Four bosons on a ring with a well

Four bosons (ħ = m = 1) move in the continuum on a ring of circumference 12, with −6 ≤ x ≤ 6, in the potential v(x) = −0.2χ[−0.25, 0.25], where χ is 1 on its interval and 0 elsewhere. They have the softened dipolar repulsion w(r) = 0.5/(r² + 0.5625)^(3/2) along the chord r = (12/π)|sin(πΔx/12)|. E is the lowest level without flux. What does a flux Φ of half a quantum do?

Bounds, including those on w and one-particle levels, are rounded outwards (lower ones down, upper ones up). Gaps come from the printed numbers.

The lowest one-particle levels are:
Φ | orbital | free wavenumber | energy to first order in v | certified at least
0 | 1 | 0 | 0 − 0.008 | −0.011
0 | 2, 3 | ±(1/6)π | 0.137 − 0.008 ± 0.008 | 0.120, 0.136
0 | 4, 5 | ±(1/3)π | 0.548 − 0.008 ± 0.008 | 0.532, 0.547
½ | 1, 2 | ±(1/12)π | 0.034 − 0.008 ± 0.008 | 0.015, 0.034
Dropping w gives E ≥ −4 × 0.011 = −0.044, and w ≥ w(12/π) ≥ 0.008 for each of six pairs raises that to 0.004.

A preliminary trial state gives E ≤ 0.57. Bazley's inequality w ≥ P[P(w + c)⁻¹P]⁻¹P − c holds for any projection P and shift c > 0. If P keeps the orbital products with energy under the cutoff 0.57 + 6c, all others stay at or above 0.57, and a finite matrix gives the bound. Projected singly, the pairs in the orbitals (1,1,1,1), even or odd under exchange, would trade means for harmonic means:
pair | number | ⟨w⟩ | 1/⟨1/(w + 0.1)⟩ − 0.1
(1,1) even | 6 | 0.158 | 0.051
First order is about −0.044 + 6 × 0.158 ≈ 0.904. The cutoff 1.17 keeps 38 states and gives 0.438. The best trial state's main configurations in the first eight orbitals have these uncertified weights.
orbitals | energy | in that matrix's lowest state | in the best trial state
(1,1,1,1) | −4 × 0.011 = −0.044 | 0.7411 | 0.6833
(1,1,3,3) | −2 × 0.011 + 2 × 0.136 = 0.250 | 0.0871 | 0.0928
(1,1,2,2) | −2 × 0.011 + 2 × 0.120 = 0.218 | 0.0814 | 0.0815
(1,1,1,2) | −3 × 0.011 + 0.120 = 0.087 | 0.0449 | 0.0423
(1,2,3,5) | −0.011 + 0.120 + 0.136 + 0.547 = 0.792 | 0.0103 | 0.0185
(1,1,4,4) | −2 × 0.011 + 2 × 0.532 = 1.042 | 0.0069 | 0.0134
(1,1,5,5) | −2 × 0.011 + 2 × 0.547 = 1.072 | 0.0062 | 0.0124
all others | – | 0.0221 | 0.0558

Rayleigh–Ritz gives upper bounds, and gaps are relative to w's effect, 0.597.
c | cutoff | states | lower | upper | gap | time
0.1 | 1.17 | 38 | 0.43 | 0.59 | 27% | 40 ms
0.3 | 2.37 | 126 | 0.497 | 0.570 | 12% | 50 ms
0.7 | 4.77 | 439 | 0.542 | 0.555 | 2.2% | 0.12 s
1.5 | 9.57 | 1519 | 0.5501 | 0.5527 | 0.44% | 1.4 s
At the fixed cutoff 4.77, c = 0.035 gives 0.515, c = 0.35 gives 0.536, c = 0.7 gives 0.542 and c = 0.77 gives only the omitted states' 4.77 − 6 × 0.77 = 0.15. Altogether 0.5501 ≤ E ≤ 0.5527.

The same method encloses the other state.
state | bound without w | main orbitals and weight | lower | upper | minus E
lowest level at Φ = ½ | 0.060 | (1,2,2,2), 36% | 0.6843 | 0.6868 | [0.1316, 0.1367]
The flux raises the ground state by between 0.1316 and 0.1367.

Other repulsions give:
w | ground state at Φ = 0 | at Φ = ½ | shift
0.05/(r² + 0.5625)^(3/2) | [0.04539, 0.04574] | [0.17707, 0.17805] | [0.13133, 0.13266]
0.125/(r² + 0.5625)^(3/2) | [0.1532, 0.1548] | [0.2877, 0.2904] | [0.1329, 0.1372]
0.25/(r² + 0.5625)^(3/2) | [0.3019, 0.3079] | [0.4380, 0.4439] | [0.1301, 0.1420]
0.75/(r² + 0.5625)^(3/2) | [0.738, 0.752] | [0.870, 0.884] | [0.118, 0.146]